Bounds from closed walks for the mass-imbalanced Hubbard model on a chain with four-rings and five sites per cell at n = 1

Spin-½ electrons move on an infinite one-dimensional lattice with sites A, B, C, D and E in each cell. Each cell's bonds, with the far end's cell offset in brackets, are of four types:
  α: A–D, B–E(1)
  β: A–E, B–D(1)
  γ: B–E, A–D(1)
  δ: C–D, C–E
Coordination numbers are 3 for A and B, 2 for C, and 4 for D and E.

  H = Σ_bonds [−t↑ T↑_ij − t↓ T↓_ij] + Σ_sites U d_i,

with T↑_ij = c†_i↑ c_j↑ + h.c., T↓_ij = c†_i↓ c_j↓ + h.c., n_i = n_i↑ + n_i↓ and d_i = n_i↑ n_i↓. Here t↑ = 1, t↓ = 0.6 and U = 10. There is n = 1 electron per site, with any magnetization, and e is the ground-state energy per site. What do closed walks prove about e and ⟨d⟩?

Bounds are rounded outwards (lower ones down, upper ones up). Gaps come from the printed bounds, as does the percentage after “at least”, which is rounded down.

The Langer–Mattis bound. The lattice is bipartite, with A, B and C on one side and D and E on the other, so averaging over particle–hole conjugation makes every ⟨n_iσ⟩ = ½. Then b_iσ = (2n_i,−σ − 1)c_iσ has {b, b†} = 1 and ⟨{c, b†}⟩ = 0, so c and b obey Pauli's principle as two orbitals would. Since d = (c†b + b†c)/4 + n_σ/2, H is quadratic in them apart from U/4 per site, and a level ε of the spin-up hopping matrix gives the block [[ε, 1.5625], [1.5625, 0]] for spin up and 0.6 times that for spin down, with U shared in the ratio of the hoppings. Filling the negative levels gives
  e ≥ 2.5 − avg √(0.64ε² + 6.25),
where avg is the mean over that matrix's spectrum. The Fermi sea of the mean hopping in a staggered magnetic field ±Δ has ⟨d_i⟩ = ¼ − m_i², m_i being its staggered shift of ⟨n_i↑⟩. With |U|m² ≥ 2Δm − Δ²/|U|,
  e ≤ 2.5 + Δ²/10 − avg √(0.64ε² + Δ²).

At wave number k the levels solve ε⁵ − (8 + 4 cos k)ε³ + (5 + 4 cos k + 2 cos 2k)ε = 0. Let w count the walks of j steps to each site. Then Σw², averaged over the start, is M_2j = avg ε^2j.
  From A (and likewise B), by j:
    1: 1 on D, E, D(1). Σw² = 3.
    2: 3 on A; 2 on B(−1), B, C; 1 on A(−1), A(1), C(1). Σw² = 24.
    3: 9 on E; 8 on D; 7 on D(1); 4 on E(1); 3 on E(−1); 1 on D(−1), D(2). Σw² = 221.
    4: 24 on A; 20 on B(−1), B; 17 on C; 12 on A(−1), A(1); 11 on C(1); 5 on B(1); 4 on B(−2), C(−1); 1 on A(−2), A(2), C(2). Σw² = 2134.
    5: 81 on E; 73 on D; 67 on D(1); 48 on E(1); 40 on E(−1); 21 on D(−1); 19 on D(2); 7 on E(2); 5 on E(−2); 1 on D(−2), D(3). Σw² = 21161.
  From C, by j:
    1: 1 on D, E. Σw² = 2.
    2: 2 on B(−1), A, C; 1 on A(−1), B. Σw² = 14.
    3: 7 on D, E; 3 on E(−1), D(1); 1 on D(−1), E(1). Σw² = 118.
    4: 17 on B(−1), A; 14 on C; 11 on A(−1), B; 4 on B(−2), C(−1), A(1), C(1); 1 on A(−2), B(1). Σw² = 1082.
    5: 59 on D, E; 36 on E(−1), D(1); 20 on D(−1), E(1); 5 on E(−2), D(2); 1 on D(−2), E(2). Σw² = 10406.
    6: 154 on B(−1), A; 118 on C; 115 on A(−1), B; 61 on B(−2), A(1); 56 on C(−1), C(1); 26 on A(−2), B(1); 6 on B(−3), C(−2), A(2), C(2); 1 on A(−3), B(2). Σw² = 103018.
  From D (and likewise E), by j:
    1: 1 on A(−1), B(−1), A, C. Σw² = 4.
    2: 4 on D; 3 on E; 2 on E(−1); 1 on D(−1), D(1). Σw² = 31.
    3: 9 on B(−1); 8 on A; 7 on A(−1), C; 4 on B; 3 on B(−2), C(−1); 1 on A(−2), A(1), C(1). Σw² = 280.
    4: 31 on D; 28 on E; 22 on E(−1); 14 on D(−1), D(1); 6 on E(1); 4 on E(−2); 1 on D(−2), D(2). Σw² = 2675.
    5: 81 on B(−1); 73 on A; 67 on A(−1); 59 on C; 48 on B; 40 on B(−2); 36 on C(−1); 21 on A(1); 20 on C(1); 19 on A(−2); 7 on B(1); 5 on B(−3), C(−2); 1 on A(−3), A(2), C(2). Σw² = 26364.
Carried on to j = 6, this gives M_2 = (2 × 3 + 2 + 2 × 4)/5 = 3.2, M_4 = (2 × 24 + 14 + 2 × 31)/5 = 24.8, M_6 = (2 × 221 + 118 + 2 × 280)/5 = 224, M_8 = (2 × 2134 + 1082 + 2 × 2675)/5 = 2140, M_10 = 21091.2 and M_12 = 212064.8.

In x = ε², the square root has negative even derivatives and positive odd ones. So Gauss's quadrature overestimates its mean, and Radau's, with an extra node at x = 0, underestimates it.
  One Gauss node, at M_2: e ≥ 2.5 − √(0.64 × 3.2 + 6.25) ≥ −0.3807.
  One Radau node, at M_4/M_2 = 7.75 with weight M_2²/M_4 = 64/155, and Δ = 4.8: 2.5 + 2.304 − (91/155) × 4.8 − (64/155)√(0.64 × 7.75 + 23.04) gives e ≤ −0.1989.
More nodes are zeros of the orthogonal polynomials P_(j+1) = εP_j − a_j P_(j−1), with a_j = 3.2, 4.55, 795/364, 40084/14469, ≈3.1627, ≈2.1366. Numbers marked ≈ are rounded from exact fractions, which the later steps use. An equation with ≈ has rounded coefficients, and the nodes solve the exact one. Each sum is of weight × square root, and its bound is certified from unrounded values.
  Gauss, to M_6: 91x² − 904x + 636 = 0 at 0.76199 and 9.17208; 0.71011 × 2.59570 + 0.28989 × 3.48140 ≈ 2.85246, so e ≥ −0.3525.
  Radau, to M_8, Δ = 4.8: 159x² − 2020x + 4525 = 0 at 2.90382 and 9.80058; 0.44292 × 4.80000 + 0.32765 × 4.98983 + 0.22943 × 5.41409 ≈ 5.00309, so e ≤ −0.1990.
  Gauss, to M_10: 10021x³ − 159004x² + 600031x − 221504 = 0 at 0.41322, 5.23415 and 10.21971; 0.61001 × 2.55234 + 0.20813 × 3.09836 + 0.18186 × 3.57640 ≈ 2.85222, so e ≥ −0.3523.
  Radau, to M_12, Δ = 4.8: x³ − 18.004x² + 87.022x − 82.911 ≈ 0 at 1.25667, 6.33899 and 10.40806; 0.32483 × 4.80000 + 0.33873 × 4.88306 + 0.17874 × 5.20547 + 0.15770 × 5.44988 ≈ 5.00309, so e ≤ −0.1990.
Walks of 16, 24 or 32 steps give −0.3523 ≤ e ≤ −0.1990, in <0.1 s. By Radau's rule the lower formula is at most −0.3522.

Anderson's bound instead spreads one cell of H − μN over equivalent terms of an operator h on the sites A0 B0 A1 C1 D1 E1, numbered from 1, and takes its lowest level over all particle numbers. Sites are named by position, so B1 is site B of cell 1. The best weights, at μ = 5, round to
  h = −0.24 T↓_26 − 0.96 T↓_35 − 0.95 T↓_25 − 0.25 T↓_36 − 1.2 T↓_15 − 0.92 T↓_45 − 0.28 T↓_46 − 0.39 T↑_26 − 1.61 T↑_35 − 1.6 T↑_25 − 0.4 T↑_36 − 2 T↑_15 − 1.52 T↑_45 − 0.48 T↑_46 + 7.71 d_1 + 6.11 d_2 + 6.18 d_3 + 10 d_4 + 20.18 d_5 − 0.18 d_6 − 3.86 n_1 − 3.05 n_2 − 3.09 n_3 − 5 n_4 − 10.09 n_5 + 0.09 n_6.
With 0, 1, 2, … electrons the lowest levels are about 0.00, −11.57, −16.74, −20.73, −23.82, −26.563, −26.563, −26.563, −23.81, −20.72, −16.73, −11.57, 0.00. The proved minimum gives e ≥ [−26.5631 + 5 × 5]/5 ≥ −0.3127. A separate certificate, not shown, has less rounded coefficients, and its own minimum over all particle numbers gives −0.3126.
Below, U varies, and the best bounds' gap is relative to |upper bound|.
U | Langer–Mattis | cluster | upper bound | gap
2.5 | −0.7462 | −0.8095 | −0.6006 | 24%
5 | −0.5533 | −0.5533 | −0.3693 | 50%
10 | −0.3523 | −0.3126 | −0.1990 | 57%
20 | −0.1957 | −0.1612 | −0.1016 | 59%
40 | −0.1012 | −0.0812 | −0.0510 | 59%
The cluster is better at U = 10, 20 and 40. At large U the two formulas tend to −4.096/|U| and −2.048/|U|.

At U = 10, a matrix-product state of bond dimension 100 improves the upper bound to −0.2393, so at least 26% of the gap between the two 32-step bounds lies on the upper side. Thus −0.3126 ≤ e ≤ −0.2393. The lower bound comes from the separate certificate for the cluster. Since e is concave in U with slope ⟨d⟩, the chord to U = 20 gives ⟨d⟩ ≥ (−0.1612 + 0.2393)/10 ≥ 0.007, and that to U = 5 gives ⟨d⟩ ≤ (−0.2393 + 0.5533)/5 ≤ 0.063. Uncertified, the lower formula's slope is 0.027, and the best trial state has 0.021.